The mixture A₁₀B₅ in a one-dimensional trap, with contact forces

Ten bosons A of mass 1 and five bosons B of mass 6 move in ℝ, each with p²/2m + ½mx² (ħ = ω = 1). A pair at distance r has V = 0.2δ(r) for AA, V = 0.4δ(r) for AB and V = 0.1δ(r) for BB. E is the ground-state energy.

Bounds, including those on the pairs' levels, are rounded outwards (lower ones down, upper ones up). The gap and its percentage come from the printed numbers.

The total mass is 10 + 30 = 40. Post's identity makes H − 1/2 a sum of pair terms ½wp² + ½kr² + V, with k = mm′/40 and w = (m + m′)²/(40mm′). For gδ(r) the lowest level is η√(wk), where 2Γ(¾ − η/2)/Γ(¼ − η/2) = −γ and γ = g/(w³k)^¼.
pair | number | k | w | √(wk) | γ | η | level ≥
AA | 45 | 1/40 | 1/10 | 0.05000 | 2.828 | 1.1745 | 0.0587
AB | 50 | 3/20 | 49/240 | 0.1750 | 2.1162 | 1.0993 | 0.1923
BB | 10 | 9/10 | 1/10 | 0.3000 | 0.5774 | 0.7622 | 0.2286
So E ≥ 0.5 + 45 × 0.0587 + 50 × 0.1923 + 10 × 0.2286 = 15.0425.

The internal kinetic energy of A₁₀ and B₅ can be reshared, since any normalized mix of pᵢ − P/N, pⱼ − P′/N′ and two species' relative momentum is conjugate to r, with P and P′ their total momenta. A share s from N bosons of total mass M gives like pairs w = 4s/M, and n unlike pairs √w = Σ√(s(N − 1)²/Mn) + √((M + M′)²/40MM′n). A gives 0.29 (was 1/4) to AA and 0.71 (was 3/4) to AB; B gives 0.43 (was 1/4) to AB and 0.57 (was 3/4) to BB (20 ms to optimize).
pair | w, rounded down | √(wk) | γ | η | level ≥
AA | 0.29 × 2/5 ≥ 0.11600 | 0.05385 | 2.5305 | 1.1465 | 0.0617
AB | [√(0.71 × 81/500) + √(0.43 × 4/375) + √(1/375)]² ≥ 0.21023 | 0.1776 | 2.070 | 1.0933 | 0.1941
BB | 0.57 × 2/15 ≥ 0.076000 | 0.2615 | 0.7093 | 0.8075 | 0.2111
Now E ≥ 0.5 + 45 × 0.0617 + 50 × 0.1941 + 10 × 0.2111 = 15.0925.

From above take exp(−½Σar²), with a = 0.0075 for AA, 0.073 for AB and 0.71 for BB. A pair has ⟨r²⟩ = (1/2)R and ⟨δ⟩ = 1/√(πR), where R is its resistance in a network of conductances a. Modes within A have stiffness 10 × 0.0075 + 5 × 0.073 = 0.44 and within B have stiffness 10 × 0.073 + 5 × 0.71 = 4.28. Energies are rounded up.
pair | R | (1/4)a(1/m + 1/m′) | (1/4)kR | ⟨V⟩ | all such pairs
AA | 2/0.44 ≈ 4.545 | 0.0038 | 0.0285 | 0.0530 | 3.8385
AB | (9/10)/0.44 + (4/5)/4.28 + 1/3.650 ≈ 2.506 | 0.0213 | 0.0940 | 0.1426 | 12.8950
BB | 2/4.28 ≈ 0.4673 | 0.0592 | 0.1052 | 0.0826 | 2.4700
With the centre of mass, E ≤ 19.7035.

So 15.0925 ≤ E ≤ 19.7035. The gap 4.6110 is 45% of the trial state's Σ|⟨V⟩| = 10.3, and resharing gained little. Gaussians of the unrounded widths overshoot the reshared levels by totals of 1.1781 for AA, 3.1735 for AB and 0.1736 for BB, leaving 0.0858 for the trial state's extra kinetic energy and rounding.

Changing only AB gives:
V for AB | A's share to AB | Post | reshared | upper
−0.4δ(r) | 0.946 | −13.713 | −9.575 | 0.591
0.2δ(r) | 0.63 | 13.367 | 13.447 | 15.937
0.8δ(r) | 0.78 | 16.492 | 16.647 | 26.275